⁵⁵Mn in the f7/2–p3/2 shell model with a quadrupole force

⁵⁵Mn is modelled as five protons and ten neutrons outside an inert ⁴⁰Ca core, in the finite basis of the orbits 0f7/2 and 1p3/2 at ε = 0 and 2.1 MeV. They interact only through the force −0.06 MeV·(r₁r₂/b²)² P₂(cos θ₁₂) between distinct nucleons, for oscillator orbitals of length b. Bound the ground-state energy E, the lowest of 4,546 levels.

Bounds are rounded outwards (lower ones down, upper ones up). Gaps come from the printed numbers.

Diagonal elements of the interaction V, in MeV:
f7/2–f7/2, J = 0…7: −0.289, −0.234, −0.135, −0.014, 0.096, 0.152, 0.096, −0.135
f7/2–p3/2, J = 2…5: −0.167, 0.027, 0.243, −0.297 (T = 0) and −0.180, 0.089, 0.058, 0.135 (T = 1)
p3/2–p3/2, J = 0…3: −0.243, −0.049, 0.146, −0.049
Between J = 0 pairs in f7/2, p3/2, V ≈ [−0.289, −0.305; −0.305, −0.243].

Average over all determinants of protons (f7/2)⁵, neutrons (f7/2)⁸ (p3/2)². Pair counts times means of the unrounded V, isospin 0 then 1, are 22.5·(−0.0321) + 55.5·0.0413 for f7/2–f7/2, 5·(−0.0540) + 21·0.0540 for f7/2–p3/2 and 1·0.0810 for p3/2–p3/2. With Σε = 4.2, this centroid gives E ≤ 6.72.

H is the sum over 105 pairs of V + (ε₁ + ε₂)/14, whose lowest eigenvalues, with their (J, T), are at least −0.468 (0, 1), −0.354 (1, 0), −0.294 (2, 1) and −0.288 (5, 0). So E ≥ 105·(−0.468) ≥ −49.14. By Sasaki's bound one pair state holds at most (15 − 1)/2 = 7 pairs, so filling the multiplets gives E ≥ 21·(−0.468) + 21·(−0.354) + 63·(−0.294) ≥ −35.79.

Minimizing ⟨H⟩ over two-body density matrices that obey necessary conditions gives a lower bound. Coupled to good angular momentum, the matrix has 30 entries, with ⟨T²⟩ ≥ 35/4. D, Q and G require ⟨O†O⟩ ≥ 0 for O = aa, a†a† and a†a, and T1 and T2 require ⟨O†O + OO†⟩ ≥ 0 for a†a†a† and a†a†a, in blocks labelled by the rank and isospin of O. Where a row's optimum clearly violates a block not yet imposed, one is named. The last row gives up isospin averaging, to fix exactly Z = 5 valence protons.
conditions | blocks, largest size | E ≥ | gap | violated eigenvalue | time
D | 12, 3 | −49.07 | 3972% | G(1, 0): −9.1 | 20 ms
DQ | 24, 3 | −10.69 | 1171% | G(1, 0): −3.5 | 40 ms
DG | 28, 4 | 1.87 | 254% | Q(3, 0): −0.16 | 50 ms
DQG | 40, 4 | 3.27 | 152% | T2(1/2, 1/2): −0.18 | 60 ms
+T1 | 58, 12 | 3.85 | 109% | T2(1/2, 1/2): −0.044 | 0.1 s
+T2 | 79, 34 | 4.03 | 96% | – | 0.3 s
+sharp Z | 86, 68 | 5.06 | 21% | – | 3 s
From above, Hartree–Fock (0.2 s) gives 5.76 and diagonalization (4,546 states, 0.6 s) gives 5.35. So 5.06 ≤ E ≤ 5.35 MeV, with the lower bound from the +sharp Z row, whose own certificate isn't printed. Gaps to that upper bound are shares of 1.37 MeV, the trial state's gain below the centroid.

In the trial state, the DQG certificate's squares make up its gap of 2.08 MeV (G 61%, Q 33%, D 6%). Of its 16 G blocks, these matter most. Listed, from unrounded values, are the lowest eigenvalue at the DQ optimum, the MeV lost if the block is dropped, its squares' value in the trial state, and the main transitions in its leading square.
block | eigenvalue | loss | value | transitions
(1, 0) | −3.50 | 1.4 | 0.17 | 100% f7/2→f7/2
(2, 0) | −2.76 | 0.84 | 0.39 | 60% p3/2→f7/2, 26% f7/2→f7/2, 10% p3/2→p3/2
(3, 0) | −3.50 | 0.77 | 0.35 | 47% p3/2→p3/2, 35% f7/2→f7/2, 18% p3/2→f7/2
(5, 0) | −2.76 | 0.77 | 0.17 | 90% p3/2→f7/2, 6% f7/2→f7/2, 4% f7/2→p3/2
(4, 0) | −2.76 | 0.63 | 0.18 | 61% p3/2→f7/2, 36% f7/2→f7/2

The orbits' occupations (uncertified), and the number of pairs in the fullest J = 0 isotriplet, with I the total spin:
optimum | f7/2 | p3/2 | pairs | ⟨I²⟩
DQ | 11.00 | 4.00 | 36.63 | −656.3
DQG | 12.29 | 2.71 | 2.32 | 0.0
+T1 | 13.17 | 1.83 | 2.53 | 0.0
+T2 | 13.00 | 2.00 | 2.24 | 1.1
Hartree–Fock | 12.85 | 2.15 | 2.07 | 18.6
diagonalization | 12.79 | 2.21 | 1.95 | 8.8

With ⟨H⟩ ≤ 5.36 (just above the upper bound) added, the last rung proves that the lowest state has, on average, 12.28 to 12.98 nucleons in f7/2 and 2.02 to 2.72 in p3/2.